Ground-state phase diagram of the hard-core lattice gas on the square lattice

The infinite square lattice consists of the integer points (x, y), with metric R² = x² + y². Each site has an occupation n = 0 or 1, and H = Σ V nᵢnⱼ − Σ μ nᵢ, counting each pair once, with couplings labelled by symmetry class. No two particles may form a pair of class 1, 2, 3 or 4.

class | R² | example | pairs per site
1 | 1 | (0,0) to (1,0) | 2
2 | 2 | (0,0) to (1,1) | 2
3 | 4 | (0,0) to (2,0) | 2
4 | 5 | (0,0) to (2,1) | 4
5 | 8 | (0,0) to (2,2) | 2
6 | 9 | (0,0) to (3,0) | 2
8 | 13 | (0,0) to (3,2) | 4

Bound the ground-state energy per site, E₀, for all real V₅, V₆, V₈ and μ.

With spatial averages θ = ⟨n⟩ and P = ⟨nᵢnⱼ⟩, the energy per site is E = −μθ + 2V₅P₅ + 2V₆P₆ + 4V₈P₈. An inequality that holds in every state of a small cluster can be averaged over all the cluster's symmetry images. That makes it a linear constraint on these moments in any configuration, periodic or not. Below, a, b, c, … are the values on a cluster's sites, in order, and brackets give the classes of their pairs.

On the 6-site cluster a (0,0), b (1,0), c (2,0), d (−1,1), e (0,1), f (2,3) [ab, ac, ad, ae, bc, bd, be, ce, de excluded; ef in class 5; cf in 6; bf, cd in a further class 7, with R² = 10; af, df in 8], L₁ = ⟨cd(1−f) + f(1−a)(1−b)(1−c)(1−d)(1−e)⟩ = θ − P₅ − P₆ − 2P₈ ≥ 0.
On the 11-site cluster a (1,−1), b (−1,0), c (0,0), d (1,0), e (2,0), f (0,1), g (1,1), k (2,1), l (0,2), m (1,2), o (2,2), add these lines, whose means follow the arrows:
  2b − (a + c + d + e + f + g + k + l + m + o) → −8θ
  co + el − 2bm → 0, in class 5
  am − 2be → −P₆
  −2bo → −2P₈
  al + ao − 2bk → 0, in class 7
Over 21 allowed states the least sum is −1, so L₂ = 1 − 8θ − P₆ − 2P₈ ≥ 0.
On a (−1,0), b (0,0), c (1,0), d (2,0), e (−1,1), f (0,1), g (1,1), k (2,1), l (−1,2), m (0,2), o (1,2), p (2,2), add:
  −(a + b + c + d + f + g + l + m + o + p) → −10θ
  ao + bp + cl + dm → 4P₅
  ad + lp − ek → P₆
  ap + dl → 2P₈
Over 26 allowed states the least sum is −1, so L₃ = 1 − 10θ + 4P₅ + P₆ + 2P₈ ≥ 0.
On a (0,−1), b (1,−1), c (−1,0), d (0,0), e (1,0), f (2,0), g (−1,1), k (0,1), l (1,1), m (2,1), o (0,2), p (1,2), r (2,2), add:
  2r − (a + b + c + d + e + f + g + k + l + m + o + p) → −10θ
  3bg + am + cp + fo − 2dr → 4P₅
  ao + bp + cf + gm → 4P₆
  −2(ar + cr) → −4P₈
  ap + bo + cm + fg − 2(br + gr) → 0, in class 7
Over 32 allowed states the least sum is −1, so L₄ = 1 − 10θ + 4P₅ + 4P₆ − 4P₈ ≥ 0.
On a (0,−1), b (1,−1), c (2,−1), d (−1,0), e (0,0), f (1,0), g (2,0), k (−1,1), l (0,1), m (1,1), o (2,1), p (0,2), r (1,2), s (2,2), add:
  2(c + s) − (a + b + d + e + f + g + k + l + m + o + p + r) → −8θ
  ao + bk + dr + gp − 2(cl + es) → 0, in class 5
  ap + br + dg + ko − 2cs → 2P₆
  −2(as + ck + cp + ds) → −8P₈
  ar + bp + do + gk − 2(bs + cr) → 0, in class 7
Over 42 allowed states the least sum is −1, so L₅ = 1 − 8θ + 2P₆ − 8P₈ ≥ 0.

These, with the obvious P₅ ≥ 0, P₆ ≥ 0 and P₈ ≥ 0, enclose a polytope with 7 vertices. As E is linear, its least value at a vertex bounds E₀ from below.

vertex | k with Lₖ = 0 | θ | P₅ | P₆ | P₈ | E
I | 1 | 0 | 0 | 0 | 0 | 0
II | 1, 2, 5 | 1/8 | 1/8 | 0 | 0 | (2V₅ − μ)/8
III | 2, 3, 4, 5 | 1/8 | 1/16 | 0 | 0 | (V₅ − μ)/8
IV | 1, 2, 3 | 1/9 | 0 | 1/9 | 0 | (2V₆ − μ)/9
V | 1, 2, 3, 4, 5 | 1/9 | 0 | 1/18 | 1/36 | (V₆ + V₈ − μ)/9
VI | 3, 4 | 1/10 | 0 | 0 | 0 | −μ/10
VII | 1, 4, 5 | 1/12 | 0 | 0 | 1/24 | (2V₈ − μ)/12

Periodic structures realize these:
I: the empty lattice.
II: particles only at (0,0), with periods (2,2), (2,−2) (8-site 2√2×2√2 cell).
III: particles only where 3x − y ≡ 0 mod 8 (8-site cell).
IV: particles only at (0,0), with periods (3,0), (0,3) (9-site 3×3 cell).
V: particles only where 3x − y ≡ 0 mod 9 (9-site cell).
VI: particles only where 3x − y ≡ 0 mod 10 (10-site √10×√10 cell).
VII: particles only where 3x + 2y ≡ 0 mod 12 (12-site cell).

As all 7 are realized, the bound is always exact. A realized vertex is a ground state wherever no adjacent vertex (in brackets) is lower, for example:
V: 18V₅ ≥ 8V₆ + 8V₈ + μ (II), 9V₅ ≥ 8V₆ + 8V₈ + μ (III), V₆ ≥ V₈ (IV), μ ≥ 10V₆ + 10V₈ (VI), 2V₈ + μ ≥ 4V₆ (VII).
VI: μ ≥ 0 (I), 5V₅ ≥ μ (III), 20V₆ ≥ μ (IV), 10V₆ + 10V₈ ≥ μ (V), 10V₈ + μ ≥ 0 (VII).
VII: μ ≥ 2V₈ (I), 6V₅ ≥ 4V₈ + μ (II), 3V₅ ≥ 4V₈ + μ (III), 4V₆ ≥ 2V₈ + μ (V), 10V₈ + μ ≤ 0 (VI).

The last table starts from the box in which each moment has its own range, and admits the Lₖ by cluster size. It counts the region's vertices and those that a structure realizes. The searches whose results were kept took 0.4 s, with candidate clusters and inequalities already listed.

inequalities | vertices | realized | relative volume
none | 16 | 1 | 316000
up to 6 sites | 5 | 1 | 6580
up to 11 sites | 5 | 3 | 1.27
up to 12 sites | 6 | 5 | 1.14
up to 13 sites | 8 | 7 | 1.03
up to 14 sites | 7 | 7 | 1.00